The Hartree–Fock weight in diformamide, from energy moments

Diformamide, C₂H₃NO₂, is the planar all-trans zigzag O–CH–NH–CH–O, numbered 1 to 5 in that order. Its chain bonds lie in the yz plane at ±30° to +y, with the even atoms towards +z, and all its angles are 120°. Its bonds, and their symmetric copies, are O1–C2 = 1.21, C2–N3 = 1.39, C–H = 1.09 and N–H = 1.01 Å. Ĥ is the Coulomb Hamiltonian of 6 π electrons (32 more are frozen) in 5 orbitals: π₁² π₂² π₃² of Hartree–Fock (RHF) in cc-pVDZ, and the 2 virtual π combinations closest to the STO-3G space. Its rounded integrals define a finite-basis problem, not the continuum one. Energies are in mEh, with totals counted from E(RHF) = −281.688 Eh. The Fock levels are π₁ −627 (37% on N3), π₂ −545 (32% each on O1 and O5), π₃ −429 (47% on N3), π₄ 202 (32% each on C2 and C4) and π₅ 291 (30% each on C2 and C4). Percentages are uncertified weights of orbitals on atoms and, below, of vectors in excitations i → a of the RHF determinant (only the largest are listed).

ψ is the lowest of 28 ¹A₁ states (in C₂v), with energy E₀. Bound w = |⟨Φ|ψ⟩|², for the RHF determinant Φ, from its Lanczos coefficients a_k (diagonal) and b_k, which encode its energy moments, and a sharp floor under the second level. Bounds are rounded outwards. Widths are taken from the printed bounds; other table entries, intermediate steps and diagnostics use unrounded values.

As exceptions, (V/D)², the share of the variance and the share of the slack come from the printed numbers.

The second ¹A₁ level (61% π₃ → π₅), rounded down, is β = 397. A verified Cholesky factorization of Ĥ − β plus a rank-one term proves that only ψ lies below it (this step needs the whole matrix, and is not timed below). So w is Φ's whole weight below 397. These are the heaviest excitations in ψ, each with the norm V and mean energy D of its part of ĤΦ, and the first-order weight (V/D)² (all uncertified):
excitation | coupling V | energy D | (V/D)² | weight in ψ
π₂ π₃ → π₄ π₅ | 100 | 1259 | 0.0063 | 0.013
π₁ π₂ → π₄ π₅ | 105 | 1394 | 0.0057 | 0.011
π₂² → π₄² | 86 | 1012 | 0.0072 | 0.0081
π₃² → π₅² | 69 | 971 | 0.0050 | 0.0043
π₃² → π₄² | 57 | 853 | 0.0045 | 0.0042

Their V² make up 76% of the variance, b₁² = 219.36². With a₁ = 0, Cantelli's inequality gives w ≥ 397²/(397² + 219.36²) ≈ 0.766. Next, a₂ = 987.58, so the Ritz values are 493.79 ∓ √(493.79² + 219.36²) = −46.53 and 1034.11. As E₀ is below the first, averaging (Ĥ − 1034.11)² in Φ gives w ≤ (219.36² + 1034.11²)/1080.64² ≈ 0.957 (Gauss). For the other side, the pivots of the Lanczos matrix minus β start from d₁ = −397, with d₂ = 987.58 − 397 + 219.36²/397 = 711.8. Closing the chain with a* = β + b₂²/d₂ = 397 + 316.47²/711.8 = 537.7 makes β an eigenvalue, with the levels −55.1, 397 and 1183.4 (Gauss–Radau) and the lowest eigenvector (1, −0.2511, 0.1340). No spectrum with these moments has less weight below β (Chebyshev–Markov–Stieltjes), so w ≥ 1/(1 + 0.2511² + 0.1340²) ≈ 0.925.

Repeating this for 6 steps (0.1 ms to find a_k and b_k), the lowest levels also enclose E₀ (Lehmann, Ritz). The last column uses the uncertified w = 0.94453:
k | a_k | b_k | d_k | a* | E₀ ≥ | E₀ ≤ | w ≥ | w ≤ | width/(1 − w)
1 | 0 | 219 | −397 | 276 | −121.3 | 0 | 0.766 | 1 | 4.2
2 | 988 | 316 | 712 | 538 | −55.1 | −46.5 | 0.925 | 0.957 | 0.58
3 | 1508 | 673 | 970 | 864 | −51.0 | −49.4 | 0.9422 | 0.9498 | 0.14
4 | 1218 | 449 | 354 | 965 | −50.66 | −50.40 | 0.9439 | 0.9457 | 0.032
5 | 1461 | 411 | 496 | 738 | −50.588 | −50.557 | 0.94438 | 0.94465 | 0.0049
6 | 1795 | 547 | 1057 | 680 | −50.5729 | −50.5692 | 0.944520 | 0.944559 | 0.00070

At k = 3, 31% of the slack is in the lower bound, whose spectrum puts 0.018 at 397. The true second level has 0.00029, and the heaviest excited levels have 0.0099 at 443 (45% π₂ → π₄), 0.0059 at 528 (36% π₁ → π₅) and 0.030 at 985 (26% π₁ π₂ → π₄ π₅), uncertified. Lowering β to 173 or 39 would leave w ≥ 0.926 or 0.846. Knowing E₀ = −50.57 would give Eckart's w ≥ 397/447.57 ≈ 0.887, and Gordon's w ≤ 1/(1 + (50.57/219.36)²) ≈ 0.950, and then [0.9414, 0.9460] at k = 2, [0.94407, 0.94468] at k = 3 and [0.94443, 0.94455] at k = 4.

Varying C2–N3, with new orbitals each time:
C2–N3 | b₁ | a₂ | b₂ | β | w ≥ (Cantelli) | w at k = 2 | w later | heaviest excitation
1.20 Å | 216 | 1091 | 363 | 404 | 0.777 | [0.932, 0.965] | [0.9518, 0.9541] at k = 4 | 1.3% π₂ π₃ → π₄ π₅
1.39 Å | 219 | 988 | 316 | 397 | 0.766 | [0.925, 0.957] | [0.9439, 0.9457] at k = 4 | 1.3% π₂ π₃ → π₄ π₅
1.50 Å | 221 | 950 | 301 | 384 | 0.751 | [0.920, 0.954] | [0.9400, 0.9417] at k = 4 | 1.5% π₁ π₂ → π₄ π₅
1.70 Å | 223 | 909 | 285 | 347 | 0.707 | [0.911, 0.949] | [0.9351, 0.9368] at k = 4 | 2.4% π₁ π₂ → π₄ π₅

So w falls at each step from 1.20 Å to 1.70 Å.